What an optimal T2′ certificate looks like

Example 1: triplet methylenecyclobutane, in the valence orbitals of 6-31G

Triplet methylenecyclobutane (C₅H₈, SMILES C=C1CCC1, with its heavy atoms numbered from the left). Its nuclei are fixed at these points, in Å:
C1 0 0 2.004
C2 0 0 0.593
C3 0 −1.086 −0.451
C4 0 0 −1.54
C5 0 1.086 −0.451
H6 0.916 0 2.579
H7 −0.916 0 2.579
H8 −0.884 −1.731 −0.437
H9 0.884 −1.731 −0.437
H10 0.885 0 −2.171
H11 −0.885 0 −2.171
H12 −0.884 1.731 −0.437
H13 0.884 1.731 −0.437
We keep 28 electrons in 28 localized ROHF/6-31G valence orbitals of the triplet, freeze 10 core electrons and leave out everything beyond the span of the intrinsic atomic orbitals (built on a minimal ANO-RCC basis). Filled in Hartree–Fock: 1 = σ(C1–C2), 2 = σ(C1–H6), 3 = σ(C1–H7), 4 = σ(C2–C3), 5 = σ(C2–C5), 6 = σ(C3–C4), 7 = σ(C3–H8), 8 = σ(C3–H9), 9 = σ(C4–C5), 10 = σ(C4–H10), 11 = σ(C4–H11), 12 = σ(C5–H12), 13 = σ(C5–H13). Half filled: 14 = py(C1), 15 = px(C2). Empty: 16 = σ*(C1–C2), 17 = σ*(C1–H6), 18 = σ*(C1–H7), 19 = σ*(C2–C3), 20 = σ*(C2–C5), 21 = σ*(C3–C4), 22 = σ*(C3–H8), 23 = σ*(C3–H9), 24 = σ*(C4–C5), 25 = σ*(C4–H10), 26 = σ*(C4–H11), 27 = σ*(C5–H12), 28 = σ*(C5–H13).

H is the Hamiltonian in these orbitals, defined by its integrals rounded to doubles, and E₀ is its lowest triplet energy, in this finite basis and not the continuum. Energies are in millihartree, measured from the Hartree–Fock energy, rounded to −193.79067 hartree. Hartree–Fock means the solution that our iterations reach, which need not be the lowest. Bounds are proved, rounding errors included, and other numbers are only computed. The bounds are rounded outwards, and the windows between them come from the printed numbers. A solve can stop short of its optimum, usually by under 0.1 millihartree, so two solves of the same program can differ slightly.

A lower bound L comes from a semidefinite program that writes H − L as a sum of squares, plus terms that vanish at this electron number and spin. The P, Q and G conditions supply the squares O†O in which O is a sum of terms a_p a_q (P), of terms a†_p a†_q (Q), or of terms a†_p a_q and a constant (G). The T2′ condition supplies (C + u)†(C + u) + (C + v)(C + v)†, whose three-body parts cancel. Here C is a sum of cubic terms a†_p a_q a_r, and u and v are sums of single annihilators. We take the state with S_z = S, and use the terms of T2′ that change S_z by ½. The dual program minimizes the energy over one- and two-electron density matrices that give the vanishing terms a zero mean and no allowed square a negative one. No real state need have these relaxed density matrices. A square's mean is a quadratic form in its coefficients, so each condition says that this form's matrix has no negative eigenvalue. To write it, we normal-order the terms with respect to Hartree–Fock, and count distinct products of spin-orbital operators as orthonormal.

An upper bound comes from a trial state, for which we try two or more choices of orbitals and starting point, suggested by a rough solve with T2′, and keep the most promising. Apart from the bound, we compute the state's second-order perturbation correction, from a random sample of its terms if there are too many to sum. After the rough solve, each solve starts near the trial state's density matrices or from an earlier solution, so a relaxed value that hardly affects the lower bound can stay too close to the trial state's.

A selected-CI trial state of about 500,000 determinants in localized orbitals gives E₀ ≤ −297.0, and second-order perturbation theory would lower its energy by 4.2. P, Q and G give E₀ ≥ −434.1, so the window between the bounds is 137.1 wide. Adding T2′ gives E₀ ≥ −305.3, a window of 8.3.

Where the energy is. The pair energy of two occupied orbitals is the mean of the terms of H that move an electron from each into the empty orbitals.
pair (a selection) | in the trial state | relaxed, with P, Q and G | relaxed, with T2′ too
1,1: σ(C1–C2), σ(C1–C2) | −10.4 | −14.6 | −10.6
2,2: σ(C1–H6), σ(C1–H6) | −13.4 | −16.3 | −13.5
4,4: σ(C2–C3), σ(C2–C3) | −12.2 | −16.5 | −12.4
6,6: σ(C3–C4), σ(C3–C4) | −14.1 | −18.9 | −14.4
6,9: σ(C3–C4), σ(C4–C5) | −3.7 | −7.0 | −4.0
8,8: σ(C3–H9), σ(C3–H9) | −14.0 | −18.0 | −14.3
11,11: σ(C4–H11), σ(C4–H11) | −14.8 | −19.1 | −15.0

Where the slack is. The certificate isn't unique, since a conserved quantity such as N̂ times an annihilator can be moved between C and u and v. We move all of those out of C, which makes its coefficients traceless. A block's weight is the sum of its squared coefficients, its rank counts its orthogonal squares that weigh over 1 millihartree, and its slack is the mean of its squares in the trial state. The slacks add up to the window, apart from rounding. With T2′, the ranks can depend on how many squares our solver starts with, and need not be what the optimum requires. With P, Q and G alone:
block | rank | weight | slack
same-spin P | 38 | 3400 | 4.81
opposite-spin P | 85 | 3300 | 7.48
same-spin Q | 40 | 2100 | 5.51
opposite-spin Q | 95 | 4500 | 13.40
spin-conserving G | 274 | 33000 | 89.40
spin-flip G | 162 | 6900 | 16.44
With T2′:
block | rank | weight | slack
same-spin P | 0 | under 1 | 0.00
opposite-spin P | 19 | 1200 | 0.12
same-spin Q | 0 | under 1 | 0.00
opposite-spin Q | 17 | 1800 | 0.17
spin-conserving G | 19 | 2700 | 1.22
spin-flip G | 8 | 58 | 0.00
T2′ | 58 | 29000 | 6.74

Dressed annihilators. The Hartree–Fock state is annihilated by a_s if s is empty and by a†_s if s is filled. So call a_s the leading term of s, in u if s is empty and in v if it is filled. Let Z be the Gram matrix of the T2′ squares' coefficients, and let W be its block on the leading terms. Column s of Z W⁻¹ defines a square τ_s with the coefficient 1 on the leading term of s and 0 on the other leading terms. With no repulsion, W could be f − μ on the empty orbitals and μ − f on the filled ones, for the Fock matrix f and a Fermi level μ. The table compares them. It then gives, in thousandths, the trial state's mean of the leading term's square alone (n_s or 1 − n_s, for one spin), its mean of τ_s, and the mean of τ_s at the relaxed density matrices of P, Q and G, where a negative value is a violation. We start the solver with each W_ss near |f_ss − μ|. We stop it once the bound has settled, so a W_ss that hardly affects the bound can still be well off its optimal value.
orbital | f_ss | W_ss | leading term alone | τ_s | τ_s, relaxed
1↑ σ(C1–C2) | −839 | 613 | 8.2 | 0.27 | −5.0
1↓ σ(C1–C2) | −762 | 402 | 11.1 | 0.39 | −8.2
2↑ σ(C1–H6) | −704 | 512 | 9.4 | 0.16 | −3.1
2↓ σ(C1–H6) | −650 | 341 | 12.2 | 0.30 | −5.9
3↑ σ(C1–H7) | −704 | 512 | 9.4 | 0.16 | −3.1
3↓ σ(C1–H7) | −650 | 341 | 12.2 | 0.30 | −5.9
4↑ σ(C2–C3) | −729 | 502 | 11.8 | 0.37 | −7.8
4↓ σ(C2–C3) | −679 | 326 | 15.4 | 0.60 | −10.6
5↑ σ(C2–C5) | −729 | 502 | 11.8 | 0.37 | −7.8
5↓ σ(C2–C5) | −679 | 326 | 15.4 | 0.60 | −10.6
6↑ σ(C3–C4) | −670 | 457 | 13.8 | 0.41 | −9.8
6↓ σ(C3–C4) | −668 | 314 | 13.8 | 0.49 | −7.3
7↑ σ(C3–H8) | −658 | 472 | 10.7 | 0.22 | −4.7
7↓ σ(C3–H8) | −645 | 330 | 12.0 | 0.35 | −6.8
8↑ σ(C3–H9) | −658 | 472 | 10.7 | 0.22 | −4.7
8↓ σ(C3–H9) | −645 | 330 | 12.0 | 0.35 | −6.8
9↑ σ(C4–C5) | −670 | 457 | 13.8 | 0.41 | −9.8
9↓ σ(C4–C5) | −668 | 314 | 13.8 | 0.49 | −7.3
10↑ σ(C4–H10) | −650 | 477 | 11.0 | 0.23 | −5.1
10↓ σ(C4–H10) | −650 | 326 | 11.0 | 0.26 | −4.4
11↑ σ(C4–H11) | −650 | 477 | 11.0 | 0.23 | −5.1
11↓ σ(C4–H11) | −650 | 326 | 11.0 | 0.26 | −4.4
12↑ σ(C5–H12) | −658 | 472 | 10.7 | 0.22 | −4.7
12↓ σ(C5–H12) | −645 | 330 | 12.0 | 0.35 | −6.8
13↑ σ(C5–H13) | −658 | 472 | 10.7 | 0.22 | −4.7
13↓ σ(C5–H13) | −645 | 330 | 12.0 | 0.35 | −6.8
14↑ py(C1) | −358 | 169 | 7.5 | 0.45 | −5.4
14↓ py(C1) | 169 | 91 | 8.6 | 0.82 | −4.9
15↑ px(C2) | −320 | 131 | 10.2 | 0.56 | −9.2
15↓ px(C2) | 191 | 112 | 11.9 | 0.83 | −11.4
16↑ σ*(C1–C2) | 776 | 507 | 11.5 | 0.37 | −9.3
16↓ σ*(C1–C2) | 832 | 716 | 8.7 | 0.25 | −5.8
17↑ σ*(C1–H6) | 657 | 441 | 11.8 | 0.25 | −6.1
17↓ σ*(C1–H6) | 697 | 593 | 9.4 | 0.14 | −2.9
18↑ σ*(C1–H7) | 657 | 441 | 11.8 | 0.25 | −6.1
18↓ σ*(C1–H7) | 697 | 593 | 9.4 | 0.14 | −2.9
19↑ σ*(C2–C3) | 652 | 388 | 14.9 | 0.52 | −11.1
19↓ σ*(C2–C3) | 693 | 561 | 11.8 | 0.34 | −7.2
20↑ σ*(C2–C5) | 652 | 388 | 14.9 | 0.52 | −11.1
20↓ σ*(C2–C5) | 693 | 561 | 11.8 | 0.34 | −7.2
21↑ σ*(C3–C4) | 601 | 340 | 14.0 | 0.46 | −7.2
21↓ σ*(C3–C4) | 603 | 484 | 13.8 | 0.39 | −8.5
22↑ σ*(C3–H8) | 658 | 427 | 11.5 | 0.29 | −6.2
22↓ σ*(C3–H8) | 670 | 573 | 10.7 | 0.21 | −4.4
23↑ σ*(C3–H9) | 658 | 427 | 11.5 | 0.29 | −6.2
23↓ σ*(C3–H9) | 670 | 573 | 10.7 | 0.21 | −4.4
24↑ σ*(C4–C5) | 601 | 340 | 14.0 | 0.46 | −7.2
24↓ σ*(C4–C5) | 603 | 484 | 13.8 | 0.39 | −8.5
25↑ σ*(C4–H10) | 667 | 436 | 10.9 | 0.23 | −4.4
25↓ σ*(C4–H10) | 667 | 583 | 10.8 | 0.21 | −4.7
26↑ σ*(C4–H11) | 667 | 436 | 10.9 | 0.23 | −4.4
26↓ σ*(C4–H11) | 667 | 583 | 10.8 | 0.21 | −4.7
27↑ σ*(C5–H12) | 658 | 427 | 11.5 | 0.29 | −6.2
27↓ σ*(C5–H12) | 670 | 573 | 10.7 | 0.21 | −4.4
28↑ σ*(C5–H13) | 658 | 427 | 11.5 | 0.29 | −6.2
28↓ σ*(C5–H13) | 670 | 573 | 10.7 | 0.21 | −4.4

Off the diagonal, for spin up:
orbitals (a selection) | f_st | W_st
4,5 (occupied) | −141 | 122
5,9 (occupied) | −129 | 109
6,9 (occupied) | −127 | 109
1,2 (occupied) | −116 | 94
19,24 (empty) | 110 | 97
16,20 (empty) | 90 | 75
25,28 (empty) | −72 | −64
17,18 (empty) | −65 | −58

Double excitations. If the state has the amplitude t on the excitation i↑ j↓ → a↑ b↓, then to first order τ_a needs the term −t a†_b↓ a_j↓ a_i↑ and τ_i the term t a†_j↓ a_b↓ a_a↑, in order to vanish on it. First-order perturbation theory with the diagonal of f gives t = −(ai|bj)/Δ, where Δ = f_aa + f_bb − f_ii − f_jj. The trial state's counterpart is ⟨a†_a↑ a†_b↓ a_j↓ a_i↑⟩.
i,j → a,b (a selection) | (ai|bj) | Δ | first-order t | trial state | coefficient in τ_a | in τ_i
1,1 → 16,16: σ(C1–C2), σ(C1–C2) → σ*(C1–C2), σ*(C1–C2) | 150 | 3209 | −0.047 | −0.064 | 0.056 | −0.060
2,2 → 17,17: σ(C1–H6), σ(C1–H6) → σ*(C1–H6), σ*(C1–H6) | 153 | 2708 | −0.056 | −0.084 | 0.071 | −0.071
4,5 → 19,20: σ(C2–C3), σ(C2–C5) → σ*(C2–C3), σ*(C2–C5) | 47 | 2753 | −0.017 | −0.021 | 0.021 | −0.021
4,6 → 19,21: σ(C2–C3), σ(C3–C4) → σ*(C2–C3), σ*(C3–C4) | −43 | 2652 | 0.016 | 0.021 | −0.021 | 0.021
5,5 → 20,20: σ(C2–C5), σ(C2–C5) → σ*(C2–C5), σ*(C2–C5) | 150 | 2753 | −0.054 | −0.076 | 0.071 | −0.071
6,4 → 21,19: σ(C3–C4), σ(C2–C3) → σ*(C3–C4), σ*(C2–C3) | −43 | 2643 | 0.016 | 0.021 | −0.022 | 0.021
6,9 → 21,24: σ(C3–C4), σ(C4–C5) → σ*(C3–C4), σ*(C4–C5) | −46 | 2542 | 0.018 | 0.023 | −0.024 | 0.024
9,9 → 24,24: σ(C4–C5), σ(C4–C5) → σ*(C4–C5), σ*(C4–C5) | 154 | 2542 | −0.061 | −0.086 | 0.079 | −0.081
11,11 → 26,26: σ(C4–H11), σ(C4–H11) → σ*(C4–H11), σ*(C4–H11) | 159 | 2634 | −0.060 | −0.089 | 0.073 | −0.077
12,12 → 27,27: σ(C5–H12), σ(C5–H12) → σ*(C5–H12), σ*(C5–H12) | 155 | 2631 | −0.059 | −0.086 | 0.073 | −0.075
13,9 → 28,24: σ(C5–H13), σ(C4–C5) → σ*(C5–H13), σ*(C4–C5) | −43 | 2587 | 0.017 | 0.019 | −0.016 | 0.017
14,1 → 16,14: py(C1), σ(C1–C2) → σ*(C1–C2), py(C1) | 29 | 2065 | −0.014 | −0.031 | 0.028 | −0.025
14,3 → 18,14: py(C1), σ(C1–H7) → σ*(C1–H7), py(C1) | 27 | 1834 | −0.015 | −0.035 | 0.031 | −0.032
15,1 → 16,15: px(C2), σ(C1–C2) → σ*(C1–C2), px(C2) | −30 | 2049 | 0.015 | 0.032 | −0.029 | 0.028
15,4 → 19,15: px(C2), σ(C2–C3) → σ*(C2–C3), px(C2) | 28 | 1842 | −0.015 | −0.036 | 0.035 | −0.035

Other terms. These are the largest coefficients of a†_p↓ a_q↓ a_r↑ in some of the τ_s for spin up. Before each we give the integral (sr|pq), to which its product with a†_s contributes.

τ_5, led by σ(C2–C5):
p,q,r | (sr|pq) | coefficient
28,28,20: σ*(C5–H13), σ*(C5–H13), σ*(C2–C5) | −96 | 0.11
27,27,20: σ*(C5–H12), σ*(C5–H12), σ*(C2–C5) | −96 | 0.11
12,12,20: σ(C5–H12), σ(C5–H12), σ*(C2–C5) | −89 | 0.10
13,13,20: σ(C5–H13), σ(C5–H13), σ*(C2–C5) | −89 | 0.10
16,16,20: σ*(C1–C2), σ*(C1–C2), σ*(C2–C5) | 112 | −0.10
1,1,20: σ(C1–C2), σ(C1–C2), σ*(C2–C5) | 105 | −0.09
24,24,20: σ*(C4–C5), σ*(C4–C5), σ*(C2–C5) | −86 | 0.09
15,15,20: px(C2), px(C2), σ*(C2–C5) | 106 | −0.08

τ_12, led by σ(C5–H12):
p,q,r | (sr|pq) | coefficient
27,27,12: σ*(C5–H12), σ*(C5–H12), σ(C5–H12) | 629 | −0.13
12,27,27: σ(C5–H12), σ*(C5–H12), σ*(C5–H12) | 155 | −0.07
12,12,12: σ(C5–H12), σ(C5–H12), σ(C5–H12) | 672 | −0.07
27,12,27: σ*(C5–H12), σ(C5–H12), σ*(C5–H12) | 155 | −0.06
12,12,27: σ(C5–H12), σ(C5–H12), σ*(C5–H12) | 4 | 0.05
27,27,27: σ*(C5–H12), σ*(C5–H12), σ*(C5–H12) | 0 | 0.05
28,28,27: σ*(C5–H13), σ*(C5–H13), σ*(C5–H12) | 106 | −0.05
27,27,15: σ*(C5–H12), σ*(C5–H12), px(C2) | 43 | −0.05

τ_20, led by σ*(C2–C5):
p,q,r | (sr|pq) | coefficient
20,20,20: σ*(C2–C5), σ*(C2–C5), σ*(C2–C5) | 623 | 0.10
5,5,20: σ(C2–C5), σ(C2–C5), σ*(C2–C5) | 624 | 0.10
13,13,5: σ(C5–H13), σ(C5–H13), σ(C2–C5) | −89 | −0.07
12,12,5: σ(C5–H12), σ(C5–H12), σ(C2–C5) | −89 | −0.07
1,1,5: σ(C1–C2), σ(C1–C2), σ(C2–C5) | 105 | 0.07
16,16,5: σ*(C1–C2), σ*(C1–C2), σ(C2–C5) | 112 | 0.07
20,5,5: σ*(C2–C5), σ(C2–C5), σ(C2–C5) | 150 | 0.07
28,28,5: σ*(C5–H13), σ*(C5–H13), σ(C2–C5) | −96 | −0.07

τ_21, led by σ*(C3–C4):
p,q,r | (sr|pq) | coefficient
6,6,21: σ(C3–C4), σ(C3–C4), σ*(C3–C4) | 614 | 0.11
11,11,6: σ(C4–H11), σ(C4–H11), σ(C3–C4) | −100 | −0.09
10,10,6: σ(C4–H10), σ(C4–H10), σ(C3–C4) | −100 | −0.09
21,21,21: σ*(C3–C4), σ*(C3–C4), σ*(C3–C4) | 610 | 0.09
26,26,6: σ*(C4–H11), σ*(C4–H11), σ(C3–C4) | −107 | −0.09
25,25,6: σ*(C4–H10), σ*(C4–H10), σ(C3–C4) | −107 | −0.09
8,8,6: σ(C3–H9), σ(C3–H9), σ(C3–C4) | 100 | 0.09
7,7,6: σ(C3–H8), σ(C3–H8), σ(C3–C4) | 100 | 0.09

How the squares rebuild H. The term a†_s↑ a†_p↓ a_q↓ a_r↑ has the coefficient (sr|pq) in H. The T2′ squares supply it through products of a cubic term with a single operator from u or v, which can carry any of the four indices, and through products of two cubic terms. Up to rounding, the parts in each row add up to the integral.
integral (a selection) | value | single s | single r | single p | single q | two cubic terms | P | Q and G
(1,14|16,14) | 29 | 10 | 2 | 13 | 1 | 3 | 0 | 0
(1,15|1,15) | 39 | 15 | 0 | 15 | 1 | 2 | 0 | 6
(1,15|16,15) | −30 | −8 | −1 | −17 | −2 | −2 | 0 | 0
(2,14|2,14) | 40 | 18 | 0 | 12 | 2 | −1 | 0 | 9
(11,26|11,26) | 159 | 35 | 32 | 21 | 45 | −19 | 10 | 35
(13,28|13,28) | 155 | 34 | 31 | 21 | 44 | −18 | 10 | 33
(14,16|14,16) | 28 | 1 | 12 | 0 | 12 | −1 | 3 | 1
(15,16|15,16) | 28 | 2 | 11 | 0 | 11 | 1 | 3 | 1

Example 2: the cyclohexadienyl radical with its C4–H10 bond stretched to 2.30 Å, in the valence orbitals of 6-31G

The definitions and methods carry over from above, with every symbol now referring to this example.

The cyclohexadienyl radical (C₆H₇, SMILES C1=C[CH]C=CC1, with its heavy atoms numbered from the left), with its C4–H10 bond stretched from 1.08 to 2.30 Å. Its nuclei are fixed at these points, in Å:
C1 1.085 −0.911 0
C2 1.371 0.414 0
C3 0.356 1.384 0
C4 −0.988 0.979 0
C5 −1.332 −0.332 0
C6 −0.315 −1.421 0
H7 1.873 −1.65 0
H8 2.403 0.739 0
H9 0.607 2.432 0
H10 −2.63 2.589 0
H11 −2.369 −0.634 0
H12 −0.472 −2.078 −0.872
H13 −0.472 −2.078 0.872
We keep 31 electrons in 31 localized ROHF/6-31G valence orbitals of the doublet, freeze 12 core electrons and leave out everything beyond the span of the intrinsic atomic orbitals (built on a minimal ANO-RCC basis). Filled in Hartree–Fock: 1 = σ(C1–C2), 2 = π(C1–C2), 3 = σ(C1–C6), 4 = σ(C1–H7), 5 = σ(C2–C3), 6 = σ(C2–H8), 7 = σ(C3–C4), 8 = σ(C3–H9), 9 = σ(C4–C5), 10 = π(C4–C5), 11 = σ(C4–H10), 12 = σ(C5–C6), 13 = σ(C5–H11), 14 = σ(C6–H12), 15 = σ(C6–H13). Half filled: 16 = p(C1) − p(C3) + p(C5). Empty: 17 = σ*(C1–C2), 18 = π*(C1–C2), 19 = σ*(C1–C6), 20 = σ*(C1–H7), 21 = σ*(C2–C3), 22 = σ*(C2–H8), 23 = σ*(C3–C4), 24 = σ*(C3–H9), 25 = σ*(C4–C5), 26 = π*(C4–C5), 27 = σ*(C4–H10), 28 = σ*(C5–C6), 29 = σ*(C5–H11), 30 = σ*(C6–H12), 31 = σ*(C6–H13).

H is the Hamiltonian in these orbitals, defined by its integrals rounded to doubles, and E₀ is its lowest doublet energy, in this finite basis and not the continuum. Energies are in millihartree, measured from the Hartree–Fock energy, rounded to −230.92927 hartree.

A selected-CI trial state of about 500,000 determinants in localized orbitals gives E₀ ≤ −443.7, and second-order perturbation theory would lower its energy by 12.3. P, Q and G give E₀ ≥ −651.2, so the window between the bounds is 207.5 wide. Adding T2′ gives E₀ ≥ −466.5, a window of 22.8.

Where the energy is.
pair (a selection) | in the trial state | relaxed, with P, Q and G | relaxed, with T2′ too
2,2: π(C1–C2), π(C1–C2) | −13.6 | −17.0 | −13.9
4,4: σ(C1–H7), σ(C1–H7) | −14.3 | −19.3 | −14.8
6,6: σ(C2–H8), σ(C2–H8) | −14.5 | −19.6 | −15.0
8,8: σ(C3–H9), σ(C3–H9) | −14.2 | −19.1 | −14.7
10,10: π(C4–C5), π(C4–C5) | −14.2 | −16.9 | −14.5
11,11: σ(C4–H10), σ(C4–H10) | −55.6 | −51.6 | −55.9
13,13: σ(C5–H11), σ(C5–H11) | −14.2 | −19.4 | −14.7
15,15: σ(C6–H13), σ(C6–H13) | −13.7 | −18.2 | −14.1

Where the slack is. With P, Q and G alone:
block | rank | weight | slack
same-spin P | 60 | 4100 | 7.33
opposite-spin P | 111 | 4400 | 13.04
same-spin Q | 48 | 1200 | 4.50
opposite-spin Q | 112 | 4500 | 19.55
spin-conserving G | 341 | 37000 | 138.86
spin-flip G | 211 | 7000 | 24.13
With T2′:
block | rank | weight | slack
same-spin P | 0 | under 1 | 0.00
opposite-spin P | 12 | 890 | 0.20
same-spin Q | 0 | under 1 | 0.00
opposite-spin Q | 22 | 2000 | 0.61
spin-conserving G | 18 | 3600 | 3.72
spin-flip G | 1 | 3.0 | 0.00
T2′ | 61 | 31000 | 18.18

Dressed annihilators. Here W is nearly singular, so in forming the τ_s we don't count the leading term of 16↑.
orbital | f_ss | W_ss | leading term alone | τ_s | τ_s, relaxed
1↑ σ(C1–C2) | −860 | 503 | 9.0 | 0.68 | −6.7
1↓ σ(C1–C2) | −849 | 463 | 9.3 | 0.74 | −7.3
2↑ π(C1–C2) | −447 | 160 | 28.0 | 1.57 | −11.0
2↓ π(C1–C2) | −390 | 105 | 45.1 | 2.84 | −18.5
3↑ σ(C1–C6) | −760 | 419 | 10.9 | 0.85 | −9.4
3↓ σ(C1–C6) | −753 | 378 | 11.3 | 0.92 | −10.3
4↑ σ(C1–H7) | −697 | 397 | 10.1 | 0.52 | −5.6
4↓ σ(C1–H7) | −688 | 354 | 10.5 | 0.57 | −6.1
5↑ σ(C2–C3) | −837 | 485 | 9.6 | 0.90 | −9.2
5↓ σ(C2–C3) | −814 | 432 | 10.2 | 0.97 | −9.6
6↑ σ(C2–H8) | −688 | 388 | 10.5 | 0.55 | −6.4
6↓ σ(C2–H8) | −688 | 355 | 10.3 | 0.55 | −6.2
7↑ σ(C3–C4) | −858 | 491 | 9.9 | 0.78 | −8.9
7↓ σ(C3–C4) | −837 | 439 | 10.0 | 0.84 | −9.7
8↑ σ(C3–H9) | −700 | 395 | 10.0 | 0.54 | −6.1
8↓ σ(C3–H9) | −676 | 341 | 10.9 | 0.61 | −6.8
9↑ σ(C4–C5) | −890 | 516 | 9.5 | 0.73 | −7.7
9↓ σ(C4–C5) | −880 | 477 | 9.6 | 0.78 | −8.6
10↑ π(C4–C5) | −453 | 156 | 31.9 | 1.80 | −14.2
10↓ π(C4–C5) | −396 | 103 | 48.7 | 3.31 | −24.6
11↑ σ(C4–H10) | −354 | 74 | 133.2 | 3.65 | −11.8
11↓ σ(C4–H10) | −353 | 40 | 134.7 | 4.66 | 12.4
12↑ σ(C5–C6) | −769 | 426 | 11.4 | 1.10 | −11.4
12↓ σ(C5–C6) | −762 | 385 | 11.9 | 1.20 | −11.9
13↑ σ(C5–H11) | −695 | 389 | 10.3 | 0.58 | −6.4
13↓ σ(C5–H11) | −686 | 346 | 10.9 | 0.64 | −7.0
14↑ σ(C6–H12) | −681 | 375 | 10.7 | 0.60 | −7.4
14↓ σ(C6–H12) | −668 | 352 | 11.9 | 0.87 | −9.6
15↑ σ(C6–H13) | −681 | 375 | 10.7 | 0.60 | −7.4
15↓ σ(C6–H13) | −668 | 352 | 11.9 | 0.87 | −9.6
16↑ p(C1) − p(C3) + p(C5) | −267 | 6 | 40.4 | – | –
16↓ p(C1) − p(C3) + p(C5) | 71 | 56 | 41.1 | 4.45 | 6.9
17↑ σ*(C1–C2) | 861 | 708 | 9.4 | 0.65 | −7.9
17↓ σ*(C1–C2) | 867 | 749 | 9.3 | 0.61 | −7.3
18↑ π*(C1–C2) | 271 | 200 | 45.9 | 2.40 | −28.3
18↓ π*(C1–C2) | 328 | 261 | 28.8 | 1.47 | −17.0
19↑ σ*(C1–C6) | 660 | 518 | 11.3 | 0.85 | −10.3
19↓ σ*(C1–C6) | 666 | 557 | 11.0 | 0.79 | −9.2
20↑ σ*(C1–H7) | 657 | 548 | 10.2 | 0.47 | −5.7
20↓ σ*(C1–H7) | 663 | 587 | 9.9 | 0.44 | −5.1
21↑ σ*(C2–C3) | 781 | 632 | 10.3 | 0.82 | −9.2
21↓ σ*(C2–C3) | 797 | 681 | 9.9 | 0.73 | −8.6
22↑ σ*(C2–H8) | 661 | 552 | 10.0 | 0.47 | −4.9
22↓ σ*(C2–H8) | 661 | 583 | 10.1 | 0.46 | −5.1
23↑ σ*(C3–C4) | 763 | 614 | 11.5 | 0.86 | −9.4
23↓ σ*(C3–C4) | 780 | 668 | 10.7 | 0.74 | −8.9
24↑ σ*(C3–H9) | 657 | 545 | 10.7 | 0.54 | −5.2
24↓ σ*(C3–H9) | 672 | 590 | 10.2 | 0.48 | −4.9
25↑ σ*(C4–C5) | 841 | 690 | 10.6 | 0.76 | −8.4
25↓ σ*(C4–C5) | 847 | 733 | 10.3 | 0.68 | −8.1
26↑ π*(C4–C5) | 263 | 197 | 50.7 | 2.88 | −33.8
26↓ π*(C4–C5) | 321 | 258 | 30.9 | 1.75 | −19.7
27↑ σ*(C4–H10) | 126 | 89 | 129.7 | 6.14 | −6.9
27↓ σ*(C4–H10) | 127 | 128 | 131.4 | 3.73 | −14.9
28↑ σ*(C5–C6) | 654 | 512 | 12.2 | 1.05 | −10.3
28↓ σ*(C5–C6) | 660 | 551 | 11.9 | 0.94 | −9.8
29↑ σ*(C5–H11) | 653 | 541 | 10.8 | 0.57 | −5.4
29↓ σ*(C5–H11) | 658 | 580 | 10.6 | 0.52 | −5.4
30↑ σ*(C6–H12) | 609 | 504 | 11.4 | 0.65 | −6.8
30↓ σ*(C6–H12) | 618 | 535 | 10.6 | 0.49 | −5.1
31↑ σ*(C6–H13) | 609 | 504 | 11.4 | 0.65 | −6.8
31↓ σ*(C6–H13) | 618 | 535 | 10.6 | 0.49 | −5.1

Off the diagonal, for spin up:
orbitals (a selection) | f_st | W_st
7,9 (occupied) | −136 | 116
5,7 (occupied) | −123 | 104
1,5 (occupied) | −122 | 104
1,3 (occupied) | −118 | 102
23,27 (empty) | 90 | 72
27,28 (empty) | 86 | 70
20,22 (empty) | −84 | −75
19,21 (empty) | −82 | −72

Double excitations.
i,j → a,b (a selection) | (ai|bj) | Δ | first-order t | trial state | coefficient in τ_a | in τ_i
1,1 → 17,17: σ(C1–C2), σ(C1–C2) → σ*(C1–C2), σ*(C1–C2) | 148 | 3437 | −0.043 | −0.055 | 0.052 | −0.053
1,2 → 17,18: σ(C1–C2), π(C1–C2) → σ*(C1–C2), π*(C1–C2) | 95 | 2439 | −0.039 | −0.041 | 0.044 | −0.045
2,2 → 18,18: π(C1–C2), π(C1–C2) → π*(C1–C2), π*(C1–C2) | 110 | 1436 | −0.077 | −0.116 | 0.112 | −0.107
3,3 → 19,19: σ(C1–C6), σ(C1–C6) → σ*(C1–C6), σ*(C1–C6) | 153 | 2839 | −0.054 | −0.074 | 0.070 | −0.069
4,4 → 20,20: σ(C1–H7), σ(C1–H7) → σ*(C1–H7), σ*(C1–H7) | 160 | 2705 | −0.059 | −0.085 | 0.074 | −0.069
5,5 → 21,21: σ(C2–C3), σ(C2–C3) → σ*(C2–C3), σ*(C2–C3) | 149 | 3229 | −0.046 | −0.061 | 0.058 | −0.057
6,6 → 22,22: σ(C2–H8), σ(C2–H8) → σ*(C2–H8), σ*(C2–H8) | 160 | 2698 | −0.059 | −0.086 | 0.073 | −0.070
7,7 → 23,23: σ(C3–C4), σ(C3–C4) → σ*(C3–C4), σ*(C3–C4) | 150 | 3238 | −0.046 | −0.061 | 0.059 | −0.058
9,9 → 25,25: σ(C4–C5), σ(C4–C5) → σ*(C4–C5), σ*(C4–C5) | 147 | 3458 | −0.043 | −0.054 | 0.052 | −0.052
9,10 → 25,26: σ(C4–C5), π(C4–C5) → σ*(C4–C5), π*(C4–C5) | 96 | 2448 | −0.039 | −0.042 | 0.044 | −0.045
10,10 → 26,26: π(C4–C5), π(C4–C5) → π*(C4–C5), π*(C4–C5) | 112 | 1433 | −0.078 | −0.118 | 0.114 | −0.107
10,11 → 26,27: π(C4–C5), σ(C4–H10) → π*(C4–C5), σ*(C4–H10) | 47 | 1196 | −0.039 | −0.034 | 0.048 | −0.043
11,10 → 26,27: σ(C4–H10), π(C4–C5) → π*(C4–C5), σ*(C4–H10) | 10 | 1140 | −0.009 | −0.037 | 0.027 | −0.030
11,10 → 27,26: σ(C4–H10), π(C4–C5) → σ*(C4–H10), π*(C4–C5) | 47 | 1197 | −0.039 | −0.032 | 0.037 | −0.041
11,11 → 23,27: σ(C4–H10), σ(C4–H10) → σ*(C3–C4), σ*(C4–H10) | −12 | 1597 | 0.008 | 0.031 | −0.029 | 0.051
11,11 → 27,27: σ(C4–H10), σ(C4–H10) → σ*(C4–H10), σ*(C4–H10) | 169 | 960 | −0.176 | −0.316 | 0.283 | −0.390
12,12 → 28,28: σ(C5–C6), σ(C5–C6) → σ*(C5–C6), σ*(C5–C6) | 151 | 2845 | −0.053 | −0.072 | 0.070 | −0.066
16,2 → 18,16: [p(C1) − p(C3) + p(C5)], π(C1–C2) → π*(C1–C2), [p(C1) − p(C3) + p(C5)] | 53 | 999 | −0.053 | −0.104 | 0.101 | –
16,10 → 26,16: [p(C1) − p(C3) + p(C5)], π(C4–C5) → π*(C4–C5), [p(C1) − p(C3) + p(C5)] | −54 | 997 | 0.054 | 0.106 | −0.106 | –

Other terms.

τ_2, led by π(C1–C2):
p,q,r | (sr|pq) | coefficient
6,6,18: σ(C2–H8), σ(C2–H8), π*(C1–C2) | −118 | 0.19
22,22,18: σ*(C2–H8), σ*(C2–H8), π*(C1–C2) | −116 | 0.18
4,4,16: σ(C1–H7), σ(C1–H7), [p(C1) − p(C3) + p(C5)] | 88 | −0.17
20,20,16: σ*(C1–H7), σ*(C1–H7), [p(C1) − p(C3) + p(C5)] | 86 | −0.16
5,5,18: σ(C2–C3), σ(C2–C3), π*(C1–C2) | −92 | 0.12
24,24,16: σ*(C3–H9), σ*(C3–H9), [p(C1) − p(C3) + p(C5)] | −78 | 0.12
8,8,16: σ(C3–H9), σ(C3–H9), [p(C1) − p(C3) + p(C5)] | −80 | 0.12
17,17,16: σ*(C1–C2), σ*(C1–C2), [p(C1) − p(C3) + p(C5)] | 70 | −0.12

τ_10, led by π(C4–C5):
p,q,r | (sr|pq) | coefficient
13,13,16: σ(C5–H11), σ(C5–H11), [p(C1) − p(C3) + p(C5)] | 89 | −0.18
29,29,16: σ*(C5–H11), σ*(C5–H11), [p(C1) − p(C3) + p(C5)] | 86 | −0.17
27,27,26: σ*(C4–H10), σ*(C4–H10), π*(C4–C5) | 92 | −0.13
8,8,16: σ(C3–H9), σ(C3–H9), [p(C1) − p(C3) + p(C5)] | −80 | 0.13
24,24,16: σ*(C3–H9), σ*(C3–H9), [p(C1) − p(C3) + p(C5)] | −77 | 0.13
25,25,16: σ*(C4–C5), σ*(C4–C5), [p(C1) − p(C3) + p(C5)] | 72 | −0.12
7,7,26: σ(C3–C4), σ(C3–C4), π*(C4–C5) | 101 | −0.12
12,12,16: σ(C5–C6), σ(C5–C6), [p(C1) − p(C3) + p(C5)] | 74 | −0.12

τ_26, led by π*(C4–C5):
p,q,r | (sr|pq) | coefficient
13,13,16: σ(C5–H11), σ(C5–H11), [p(C1) − p(C3) + p(C5)] | −91 | −0.19
29,29,16: σ*(C5–H11), σ*(C5–H11), [p(C1) − p(C3) + p(C5)] | −89 | −0.18
12,12,16: σ(C5–C6), σ(C5–C6), [p(C1) − p(C3) + p(C5)] | −81 | −0.14
10,26,10: π(C4–C5), π*(C4–C5), π(C4–C5) | 112 | 0.14
28,28,16: σ*(C5–C6), σ*(C5–C6), [p(C1) − p(C3) + p(C5)] | −81 | −0.14
9,9,26: σ(C4–C5), σ(C4–C5), π*(C4–C5) | 495 | 0.13
8,8,16: σ(C3–H9), σ(C3–H9), [p(C1) − p(C3) + p(C5)] | 84 | 0.13
5,5,16: σ(C2–C3), σ(C2–C3), [p(C1) − p(C3) + p(C5)] | 81 | 0.13

τ_27, led by σ*(C4–H10):
p,q,r | (sr|pq) | coefficient
11,27,11: σ(C4–H10), σ*(C4–H10), σ(C4–H10) | 169 | 0.95
11,11,27: σ(C4–H10), σ(C4–H10), σ*(C4–H10) | 444 | 0.79
27,27,27: σ*(C4–H10), σ*(C4–H10), σ*(C4–H10) | 494 | 0.46
11,11,11: σ(C4–H10), σ(C4–H10), σ(C4–H10) | −16 | −0.39
27,27,11: σ*(C4–H10), σ*(C4–H10), σ(C4–H10) | 28 | −0.31
27,11,11: σ*(C4–H10), σ(C4–H10), σ(C4–H10) | 169 | 0.28
7,27,7: σ(C3–C4), σ*(C4–H10), σ(C3–C4) | 24 | 0.23
9,27,9: σ(C4–C5), σ*(C4–H10), σ(C4–C5) | 24 | 0.22

How the squares rebuild H.
integral (a selection) | value | single s | single r | single p | single q | two cubic terms | P | Q and G
(2,16|2,16) | 56 | 15 | 0 | 14 | 3 | 9 | 0 | 15
(2,16|18,16) | 53 | 10 | 0 | 17 | 5 | 16 | 0 | 6
(6,22|6,22) | 160 | 26 | 40 | 23 | 43 | −20 | 13 | 35
(9,10|9,10) | 55 | 7 | 1 | 8 | 2 | 4 | 0 | 34
(10,16|26,16) | −54 | −10 | 0 | −15 | −4 | −17 | 0 | −8
(11,27|11,27) | 169 | 27 | 17 | 6 | 32 | −2 | 1 | 87
(16,18|16,18) | 57 | 0 | 18 | −1 | 17 | 9 | 3 | 11
(16,26|16,26) | 58 | 0 | 17 | −1 | 16 | 9 | 3 | 13